Quantum bond vibrations in phenalenyl, C₁₃H₉

In a Su–Schrieffer–Heeger model without Coulomb terms, 13 π electrons in all, each of spin ½, move on 13 carbon atoms, bonded along 1–2–3–4–5–6–7–8–9–10–11–12–1, 3–13–7, 11–13. The one-electron matrix h has −t on each of the 15 bonds, and each t is the coordinate of its own untruncated oscillator, with the potential (t − 1)²/κ and the quantum ω. In units of an unstrained bond's hopping, κ = 0.8 and ω = 0.2. Enclose the ground energy E, counted from the free oscillators' zero-point energy.

Bounds are rounded outwards (lower ones down, upper ones up), and both terms of a bond's energy are rounded so as to lower it. The tables' gaps come from the printed numbers.

At t = 1, det(x + h) = x(x − 1)³(x + 1)³(x² − 3)²(x² − 6). The occupied Hückel levels are −2.449, −1.732, −1.732, −1.000, −1.000, −1.000, 0, the last singly, which before rounding give −17.827. A Lewis structure that doubles 1–12, 3–13, 4–5, 6–7, 8–9, 10–11, at t = 1.8, gives E ≤ −6·2.8 = −16.8.

At any geometry the electrons' energy is at least −tr|X|, with X = h − μ, and tr|X| ≤ tr(A + XA⁻¹X)/2 for every matrix A > 0. That is quadratic in the t's, so H lies above a set of softened harmonic oscillators. For μ = 0 and a diagonal A, each atom adds −A/2. A bond gains −ct², with c the mean of 1/A on its two atoms, and its ground energy is −c/(1 − κc) + (ω/2)(√(1 − κc) − 1).
A = 2.3, as in McClelland's bound, gives E ≥ −13·1.15 − 15(0.6667 + 0.0193) = −25.24. Better, take A = 2.2 on the nine atoms with two bonds and 2.6 on the four atoms with three bonds:
six bonds of type 2–2: c = 5/11, 1 − κc = 7/11, energy −0.7143 − 0.0203
six bonds of type 2–3: c = 60/143, 1 − κc = 95/143, energy −0.6316 − 0.0185
three bonds of type 3–3: c = 5/13, 1 − κc = 9/13, energy −0.5556 − 0.0168
So E ≥ −(9·2.2 + 4·2.6)/2 − 6·0.7346 − 6·0.6501 − 3·0.5724 = −25.1254.

From above, relaxing the bonds to t = 1 + κp, with p the bond order, moves the levels to −3.56, −2.58, −2.58, −1.51, −1.48, −1.48, 0, at an elastic cost of 4.286. From the unrounded levels, that determinant gives E ≤ −22.112, and mixing in states with one phonon and one electron–hole pair gives E ≤ −22.220 (30 ms). The tables give upper minus lower bound relative to the upper bound's gain over Hückel, here 4.393. The choice A = |X|, with μ at the Fermi level, makes the inequality exact at one geometry, but here μ lies on the half-filled level, so |X| is singular. The first two rows are worked above, and the last bound is a separate certificate with a full matrix A.
A | E ≥ | gap
a number | −25.24 | 69%
by number of bonds | −25.1254 | 66%
optimized (7 ms) | −22.778 | 13%

The optimized A leaves frequencies of 0.51, 0.52, 0.52, 0.56, 0.56, 0.58, 0.75, 0.75, 0.76, 0.78, 0.78, 0.79, 0.81, 0.81, 0.83 times ω. Against the determinant it loses 0.666, 30% of that in the potential's minimum and 70% in zero-point energy, while the phonon admixture gains 0.108. Uncertified:
bonds | relaxed t | mean t in the lower bound
1–2, 1–12, 4–5, 5–6, 8–9, 9–10 | 1.54 | 1.53
2–3, 3–4, 6–7, 7–8, 10–11, 11–12 | 1.44 | 1.43
3–13, 7–13, 11–13 | 1.42 | 1.42

one change | range of relaxed t | E ≥, optimized A | E ≤ | gap
ω = 0.03 | as above | −22.328 | −22.130 | 4.6%
ω = 0.3 | as above | −23.004 | −22.267 | 17%
ω = 0.5 | as above | −23.423 | −22.350 | 24%
ω = 1 | as above | −24.375 | −22.515 | 40%
κ = 0.1 | 1.05 to 1.07 | −18.518 | −18.381 | 25%
κ = 0.2 | 1.11 to 1.13 | −19.147 | −18.933 | 19%
κ = 0.3 | 1.16 to 1.20 | −19.765 | −19.484 | 17%
κ = 1.2 | 1.64 to 1.81 | −25.150 | −24.396 | 11%
κ = 1.5 | 1.79 to 2.01 | −26.921 | −26.023 | 11%